Stability against breakup of p p p̄ K⁻ π⁻

Five point charges move in continuous three-dimensional space, with H = Σ pᵢ²/2mᵢ + Σᵢ<ⱼ qᵢqⱼ/rᵢⱼ and ħ = 1. Particles 1 to 5 are p, p, p̄, K⁻, π⁻, with charges +1, +1, −1, −1, −1 and masses 8.88, 8.88, 8.88, 4.672, 1.321 in muon masses, so that energies are in muonic hartree. Only Coulomb forces act, and nothing decays. E is the bottom of the spectrum, at zero total momentum, with identical particles symmetric in space. Labels such as 13 name groups of particles. Is there a bound state, and by how much?

All bounds are rounded outwards (lower ones down, upper ones up). Percentages come from the printed numbers and, except the first trial function's, are rounded down.

By the HVZ theorem the continuum starts at the lowest breakup into two fragments. A trial energy proves binding only against lower bounds on those. A fragment with no attraction counts as 0, and a pair with attraction −g/r and ν = 1/mᵢ + 1/mⱼ has −g²/(2ν). Triples are bounded below by a verified local energy (Barta) or by their pairs, and quadruples by a splitting into triples. Upper bounds come from Gaussians or from their own breakups. Rounded outwards:
13 (p p̄), 23: g = 1, ν = 1/8.88 + 1/8.88, energy −2.22
14 (p K⁻), 24: g = 1, ν = 1/8.88 + 1/4.672, energy [−1.53068, −1.53067]
15 (p π⁻), 25: g = 1, ν = 1/8.88 + 1/1.321, energy [−0.57497, −0.57496]
123 (p p p̄): [−2.33906, −2.32659], at least 4.8% below its pair 13
124 (p p K⁻): [−1.62970, −1.61801], at least 5.7% below its pair 14
125 (p p π⁻): [−0.62927, −0.62737], at least 9.1% below its pair 15
134 (p p̄ K⁻), 234: [−2.22364, −2.22000], not shown to be below its pair 13
135 (p p̄ π⁻), 235: [−2.22308, −2.22000], not shown to be below its pair 13
145 (p K⁻ π⁻), 245: [−1.53324, −1.53067], not shown to be below its pair 14
1234 (p p p̄ K⁻): [−4.34934, −3.87604]
1235 (p p p̄ π⁻): [−3.25823, −2.90792]
1245 (p p K⁻ π⁻): [−2.49085, −2.20206]
1345 (p p̄ K⁻ π⁻), 2345: [−2.22823, −2.22000]

The breakups, up to symmetry, are:
fragments | their charges | energy
1234 + 5 | 0, −1 | [−4.34934, −3.87604]
145 + 23 | −1, 0 | [−3.75324, −3.75067]
135 + 24 | −1, 0 | [−3.75376, −3.75067]
1235 + 4 | 0, −1 | [−3.25823, −2.90792]
134 + 25 | −1, 0 | [−2.79861, −2.79496]
123 + 45 | +1, −2 | [−2.33906, −2.32659]
1345 + 2 | −2, +1 | [−2.22823, −2.22000]
1245 + 3 | 0, −1 | [−2.49085, −2.20206]
124 + 35 | +1, −2 | [−1.62970, −1.61801]
125 + 34 | +1, −2 | [−0.62927, −0.62737]
345 + 12 | −3, +2 | 0
The lowest is 1234 + 5.

A first trial function is exp(−Σ aᵢⱼrᵢⱼ²), with a₁₃ = a₂₃ = 2.5, a₁₄ = a₂₄ = 1.1, a₁₅ = a₂₅ = 0.0025 and the rest zero. Its kinetic energy is (3/2)Σaν ≈ (3/2)(2 × 2.5 × 0.2252 + 2 × 1.1 × 0.3267 + 2 × 0.0025 × 0.8696) ≈ 2.77. Each ⟨1/r⟩ is √(8/(πΩ)), where Ω is the pair's resistance in a network of conductances aᵢⱼ: Ω₁₂ = 0.5552, Ω₁₃ = Ω₂₃ = 0.3388, Ω₁₄ = Ω₂₄ = 0.5933, Ω₁₅ = Ω₂₅ = 200.1, Ω₃₄ = 0.6545, Ω₃₅ = 200.2, Ω₄₅ = 200.5. The potential energy is 2.142 − 2 × 2.742 − 2 × 2.072 − 2 × 0.1128 + 1.972 + 0.1128 + 0.1127 ≈ −5.51. The total, about −2.74, is 37% short of −4.34934.

Sums of such Gaussians, symmetrized and with every aᵢⱼ locally optimized as a random search adds terms, under a growing cap on their widths, give in ball arithmetic the upper bounds U. Margins are relative, and rounded down.
Gaussians | U | margin below −4.34934 | below −3.87604 (no proof) | seconds
1 | −3.173 | −27.1% | −18.2% | 0.1
4 | −3.689 | −15.2% | −4.83% | 0.8
12 | −3.837 | −11.8% | −1.01% | 2.3
35 | −3.87123 | −11.0% | −0.125% | 5.1
100 | −3.87592 | −10.9% | −0.00310% | 10
300 | −3.87620 | −10.9% | 0.00412% | 39

The best U is 1.6×10⁻⁴ below the fragments' own upper bound, but two upper bounds prove nothing. Binding stays unproved until 1234 + 5 can be shown to lie above −3.87620. A separate splitting of H into triples gives E ≥ −5.034, so the binding energy is at most 1.16.

In the last trial state (⟨1/r⟩ is rounded so as to raise the energy, and ⟨r⟩ is uncertified):
pairs | qᵢqⱼ | ⟨1/r⟩ | ⟨r⟩ | ⟨r⟩ of the pair alone
12 | +1 | 1.7019 | 0.778 | –
13, 23 | −1 | 3.1691 | 0.545 | 0.338
14, 24 | −1 | 2.3681 | 0.660 | 0.490
15, 25 | −1 | 0.015956 | 79.8 | 1.30
34 | +1 | 1.6205 | 0.822 | –
35 | +1 | 0.015957 | 79.8 | –
45 | +1 | 0.015956 | 79.8 | –